Ising model on the square lattice, with J₁, J₃, W and h

The infinite square lattice consists of the integer points (x, y), with metric R² = x² + y². Each site has a spin σ = ±1, and H = Σ J σᵢσⱼ + Σ W σᵢσⱼσₖ − Σ h σᵢ, counting each pair once, with couplings labelled by symmetry class. W acts on every image of the straight row (0,0), (1,0), (2,0) (2 per site).

class | R² | example | pairs per site
1 | 1 | (0,0) to (1,0) | 2
3 | 4 | (0,0) to (2,0) | 2

Bound the ground-state energy per site, E₀, for (J₁, J₃, W, h) = (3, 1, −1, 1), (3, 1, 1, 3), (−6, 4, 1, 1), (4, 1, 1, 1) and (−5, 1, −1, 1).

With spatial averages M = ⟨σ⟩, C = ⟨σᵢσⱼ⟩ and T = ⟨σᵢσⱼσₖ⟩, the energy per site is E = 2J₁C₁ + 2J₃C₃ + 2WT − hM. An inequality that holds in every state of a small cluster can be averaged over all the cluster's symmetry images. That makes it a linear constraint on these moments in any configuration, periodic or not. Below, a, b, c, … are the values on a cluster's sites, in order, and brackets give the classes of their pairs. Each step adds a constraint that the last optimum violates, and minimizes E again. The steps were picked from a wider search, with the final certificate known.

For (3, 1, −1, 1), E = −M + 6C₁ + 2C₃ − 2T. Term by term, E ≥ −11 at the moments (M, C₁, C₃, T) = (1, −1, −1, 1).
On the pair a (0,0), b (1,0) [in class 1], L₁ = ⟨(1−a)(1−b)⟩ = 1 − 2M + C₁ ≥ 0. It was −2 at the last optimum; now linear programming gives E ≥ −10 at (0, −1, −1, 1).
On the straight row a (0,0), b (1,0), c (2,0) [ab, bc in class 1; ac in 3], ⟨(a+b+c)²⟩ = 3 + 4C₁ + 2C₃ ≥ 1, as the sum is odd, so L₂ = 1 + 2C₁ + C₃ ≥ 0. It was −2; now E ≥ −6 at (0, −1, 1, 1).
On (0,0), (1,0), (2,0) [ab, bc in 1; ac in 3; abc in T], L₃ = ⟨(1−a)(1−b)(1−c)⟩ = 1 − 3M + 2C₁ + C₃ − T ≥ 0. It was −1; now E ≥ −17/3 at (−1/3, −1, 1, 1).
On the sites of L₁, L₄ = ⟨(1+a)(1+b)⟩ = 1 + 2M + C₁ ≥ 0. It was −2/3; now E ≥ −13/3 at (−1/3, −1/3, −1/3, 1).
The certificate is E + 13/3 = (1/3)L₂ + (5/3)L₃ + 2L₄ + (1/3)(1 − T), in which no term is negative. From above, a search of periodic cells suggests σ = +1 only where x − y ≡ 0 mod 3 (3-site cell). Per cell 4 of 6 and 4 of 6 pairs are antiparallel, which matches the optimum, so E₀ = −13/3.
Relative to the ordering energy (a uniformly random configuration’s energy minus this one’s), 13/3, the gap went 154%, 131%, 38%, 31%, 0, and dropping one constraint reopens it to 2.2% (L₂), 38% (L₃) or 31% (L₄). For general couplings the multipliers are (14J₃ − 4J₁ − h)/3 on L₂, (4J₁ − 8J₃ + h)/3 on L₃, 2J₁ − 4J₃ on L₄ and (8J₃ − 4J₁ − 6W − h)/3 on (1 − T). Varying W alone, the proof holds for W ≤ −5/6. Above −5/6 the structure is beaten by σ = −1 only where x + y ≡ 0 mod 2 (2-site √2×√2 cell), with moments (0, −1, 1, 0).

For (3, 1, 1, 3), E = −3M + 6C₁ + 2C₃ + 2T. With L₁ to L₄, E ≥ −6 at (0, −1, 1, −1).
On (0,0), (1,0), (2,0) [ac in class 3; abc in T], ⟨(1−a)(1−b)(1+c) + (1+a)(1−b)(1−c)⟩ = 2 − 2M − 2C₃ + 2T, so L₅ = 1 − M − C₃ + T ≥ 0. It was −1; now E ≥ −17/3 at (1/3, −1/3, −1/3, −1).
The certificate is E + 17/3 = (4/3)L₁ + (7/3)L₂ + (1/3)L₅ + (5/3)(1 + T). Take σ = −1 only where x − y ≡ 0 mod 3 (3-site cell). Per cell 4 of 6 and 4 of 6 pairs are antiparallel, which matches the optimum, so E₀ = −17/3.
Relative to the ordering energy, 17/3, the gap went 5.9%, 0, and dropping one constraint reopens it to 41% (L₂) or 5.9% (L₅). Dropping just L₁ costs nothing. For general couplings the multipliers are (4J₃ + 2h − 2J₁)/3 on L₁, (4J₁ − 2J₃ − h)/3 on L₂, (4J₁ − 8J₃ − h)/3 on L₅ and (8J₃ + 6W + h − 4J₁)/3 on (1 + T). Varying h alone, the proof holds for 1 ≤ h ≤ 4.

For (−6, 4, 1, 1), E = −M − 12C₁ + 8C₃ + 2T. With L₁ to L₅, E ≥ −23 at (1, 1, −1, −1).
On (0,0), (2,0) [in class 3], L₆ = ⟨(1−a)(1−b)⟩ = 1 − 2M + C₃ ≥ 0. It was −2; now E ≥ −22 at (0, 1, −1, −1).
On the sites of L₂, (a−b+c)² ≥ 1 gives L₇ = 1 − 2C₁ + C₃ ≥ 0. It was −2; now E ≥ −10 at (0, 0, −1, −1).
On the sites of L₃, L₈ = ⟨(1−a)(1+b)(1−c)⟩ = 1 − M − 2C₁ + C₃ + T ≥ 0. It was −1; now E ≥ −17/2 at (−1/2, 0, −1, −1/2).
On the sites of L₆, L₉ = ⟨(1+a)(1+b)⟩ = 1 + 2M + C₃ ≥ 0. It was −1; now E ≥ −8 at (0, 0, −1, 0).
The certificate is E + 8 = 4L₇ + 2L₈ + (1/2)L₉ + (3/2)(1 + C₃). Take σ = −1 only where x − y ≡ 0, 1 mod 4 (4-site cell). Per cell 4 of 8 and 8 of 8 pairs are antiparallel, which matches the optimum, so E₀ = −8.
Relative to the ordering energy, 8, the gap went 188%, 175%, 25%, 6.3%, 0, and dropping one constraint reopens it to 54% (L₇), 25% (L₈) or 6.3% (L₉). As T = −L₇ + L₈ + (1/2)L₉ − (1/2)(1 + C₃), any configuration within ε of E₀ has −(1/3)ε ≤ T ≤ ε.

For (4, 1, 1, 1), E = −M + 8C₁ + 2C₃ + 2T. With L₁ to L₉, E ≥ −31/5 at (−1/5, −3/5, 1/5, −1).
On the sites of L₃, L₁₀ = ⟨(1+a)(1+b)(1+c)⟩ = 1 + 3M + 2C₁ + C₃ + T ≥ 0. It was −8/5; now E ≥ −6 at (0, −1, 1, 0).
The certificate is E + 6 = (15/4)L₂ + (1/4)L₄ + (15/8)L₅ + (1/8)L₁₀. Take σ = −1 only where x + y ≡ 0 mod 2 (2-site √2×√2 cell). Per cell 4 of 4 and 0 of 4 pairs are antiparallel, which matches the optimum, so E₀ = −6.
Relative to the ordering energy, 6, the gap went 3.3%, 0, and dropping one constraint reopens it to 3.3% (L₁₀). Dropping just L₂, L₄ or L₅ costs nothing. The simpler choice of σ = −1 everywhere has moments (−1, 1, 1, −1), so the certificate's nonzero term is L₂ = 4, and it lies (15/4)·4 = 15 above the lower bound.

For (−5, 1, −1, 1), E = −M − 10C₁ + 2C₃ − 2T. With L₁ to L₁₀, E ≥ −11 at (1, 1, 1, 1).
The certificate is E + 11 = (1/2)L₆ + (3/2)L₇ + 7(1 − C₁) + 2(1 − T). Take σ = +1 everywhere. Per cell 0 of 2 and 0 of 2 pairs are antiparallel, which matches the optimum, so E₀ = −11.
Relative to the ordering energy, 11, dropping one constraint reopens the gap to 12% (L₇). Dropping just L₆ costs nothing. As C₃ = 1 + L₇ − 2(1 − C₁), and C₃ ≤ 1 always, any configuration within ε of E₀ has 1 − (2/7)ε ≤ C₃ ≤ 1.

The searches whose results were kept took 0.3 s.